Certifying the spin gap of a seven-site cluster with 11 bonds in the Hubbard model

The seven sites have one orbital each, and the 11 bonds are 1–2–3–4–5–6, 1–4, 1–5, 1–7, 2–7, 3–7 and 4–7. The Hamiltonian is H = −t Σ hᵢⱼ + U Σ nᵢ↑nᵢ↓, where hᵢⱼ = Σσ (c†ᵢσ cⱼσ + h.c.) hops along a bond. Here t = 1 and U = 2, so energies are in units of t.

For seven electrons in this finite lattice model, E(S) is the lowest energy with total spin S. Which spin lies lowest, and by how much?

Bounds are rounded outwards (lower ones down, upper ones up, after a tiny safety margin that can shift even round values). Gaps and percentages come from the rounded numbers.

The one-electron levels are −3.489, −1.289, 0 (twice), 1, 1.778 and 2, so seven free electrons leave an open shell, with three in the two orbitals at 0. That level is spanned by |1⟩ + |2⟩ − |3⟩ − |4⟩ and |1⟩ − |3⟩ − |6⟩. The odd ring on sites 3, 4 and 7 puts the graph outside Lieb's theorem.

S | multiplets | free electrons | E(S) ≤ (numerical eigenvector)
1/2 | 784 | −9.56 | −6.558
3/2 | 392 | −8.56 | −6.017
5/2 | 48 | −5.49 | −3.954
7/2 | 1 | 0.00 | 0.001

The trial states suggest Δ = E(3/2) − E(1/2) ≈ 0.541, but a positive lower bound on Δ needs a lower bound on E(3/2) above −6.558. We minimize ⟨H⟩ over moments for which ⟨A†B⟩ is a positive semidefinite matrix, and verify the dual solution in interval arithmetic. The sector enters as ⟨A†Z⟩ = 0 for Z = Σnᵢ − 7 and the total Sᶻ − S and S⁺, which annihilate a multiplet's top state. Moments are averaged over the symmetry (1↔4, 2↔3). Rung 0 draws A and B from 1, cᵢσ, nᵢ, nᵢ↑nᵢ↓, cᵢ↑cᵢ↓ and the spins Sᵢ, and each later rung adds a family, all together with adjoints, spin-rotated images and i ↔ j.

rung | added | moments | seconds | E(1/2) ≥ | E(3/2) ≥ | Δ ≥ | Δ ≤
0 | – | 178 and 178 | 0.1 | −9.213 | −8.419 | −1.861 | 3.196
1 | nᵢ↓cᵢ↑ on the 7 sites | 252 and 252 | 0.1 | −7.129 | −6.286 | 0.272 | 1.112
2 | Sᶻᵢcⱼ↑ + S⁻ᵢcⱼ↓ on the 11 bonds | 689 and 689 | 0.8 | −6.814 | −6.125 | 0.433 | 0.797
3 | Sᶻᵢcₖ↑ + S⁻ᵢcₖ↓ on the 7 pairs i, k two bonds apart | 1154 and 1154 | 2.5 | −6.678 | −6.095 | 0.463 | 0.661
4 | c†ⱼ↓cᵢ↑cᵢ↓ on the 11 bonds | 1910 and 1910 | 7.0 | −6.654 | −6.074 | 0.484 | 0.637
5 | nᵢcⱼ↑ on the 11 bonds | 2811 and 2811 | 20 | −6.621 | −6.041 | 0.517 | 0.604
6 | c†ᵢσ cⱼσ′ and cᵢσ cⱼσ′ on the 11 bonds | 3102 and 3102 | 34 | −6.614 | −6.037 | 0.521 | 0.597

Rung 1 is the first to prove Δ > 0, and the last bracket is 14% as wide as the expected gap. For the other spins, rung 0 without the condition on S⁺ gives E(S) ≥ −5.350 for all S ≥ 5/2. So the ground state is a doublet, and these bounds put every other spin at least 0.521 higher. Here the sectors are small enough for verified Cholesky factorizations of H − E. With the numerical eigenvectors they give −6.5581 ≤ E(1/2) ≤ −6.5580 and −6.0171 ≤ E(3/2) ≤ −6.0170, so 0.5409 ≤ Δ ≤ 0.5411. The differences of each rung's two lower bounds, 0.843, 0.689, 0.583, 0.580, 0.580 and 0.577 from rung 1 on, are only estimates. At rung 4, a rotation-invariant mixture with only ⟨S²⟩ ≥ 15/4 has 875 moments and gives E(3/2) ≥ −6.481, a loss of 0.407. Keeping Sᶻ = 3/2 but dropping the condition on S⁺ gives −6.075, a loss of 0.001.

Some uncertified moments at rung 6, beside the symmetry-averaged trial states', are:

moment | S = 1/2, optimum | S = 1/2, trial | S = 3/2, optimum | S = 3/2, trial
⟨Sᶻ₁⟩ | 0.071 | 0.064 | 0.199 | 0.200
⟨Sᶻ₂⟩ | 0.061 | 0.045 | 0.234 | 0.235
⟨Sᶻ₅⟩ | −0.035 | −0.045 | −0.016 | −0.024
⟨Sᶻ₆⟩ | 0.271 | 0.341 | 0.350 | 0.349
⟨Sᶻ₇⟩ | −0.002 | −0.014 | 0.301 | 0.306
⟨h₁₂⟩ | 1.001 | 1.123 | 0.711 | 0.717
⟨h₁₄⟩ | 0.288 | 0.180 | 0.699 | 0.702
⟨h₁₅⟩ | 0.966 | 0.998 | 0.947 | 0.953
⟨h₁₇⟩ | 0.652 | 0.622 | 0.573 | 0.568
⟨h₂₃⟩ | 0.266 | 0.125 | 1.008 | 1.015
⟨h₂₇⟩ | 1.053 | 1.114 | 0.505 | 0.502
⟨h₅₆⟩ | 1.149 | 1.090 | 1.038 | 1.054
electrons per orbital at −1.289 | 1.935 | 1.936 | 1.933 | 1.942
electrons per orbital at 0.000 | 1.431 | 1.453 | 1.007 | 1.004
electrons per orbital at 1.000 | 0.122 | 0.088 | 0.978 | 0.983
electrons per orbital at 1.778 | 0.044 | 0.040 | 0.066 | 0.062
electrons per orbital at 2.000 | 0.064 | 0.057 | 0.034 | 0.029

For other values of U the first rungs give these lower bounds on Δ.

U | E(1/2) ≤ | E(3/2) ≤ | difference | rung 1 | rung 2 | rung 3 | rung 4
−8 | −28.768 | −22.438 | 6.330 | 5.675 | 5.890 | 5.960 | 6.062
−2 | −13.557 | −11.616 | 1.941 | 1.795 | 1.851 | 1.870 | 1.894
1 | −7.944 | −7.212 | 0.732 | 0.663 | 0.702 | 0.710 | 0.716
4 | −4.459 | −4.134 | 0.325 | −0.432 | 0.028 | 0.118 | 0.162
8 | −2.557 | −2.226 | 0.331 | −0.718 | −0.020 | 0.121 | 0.155
16 | −1.385 | −1.124 | 0.261 | −0.470 | 0.066 | 0.176 | 0.184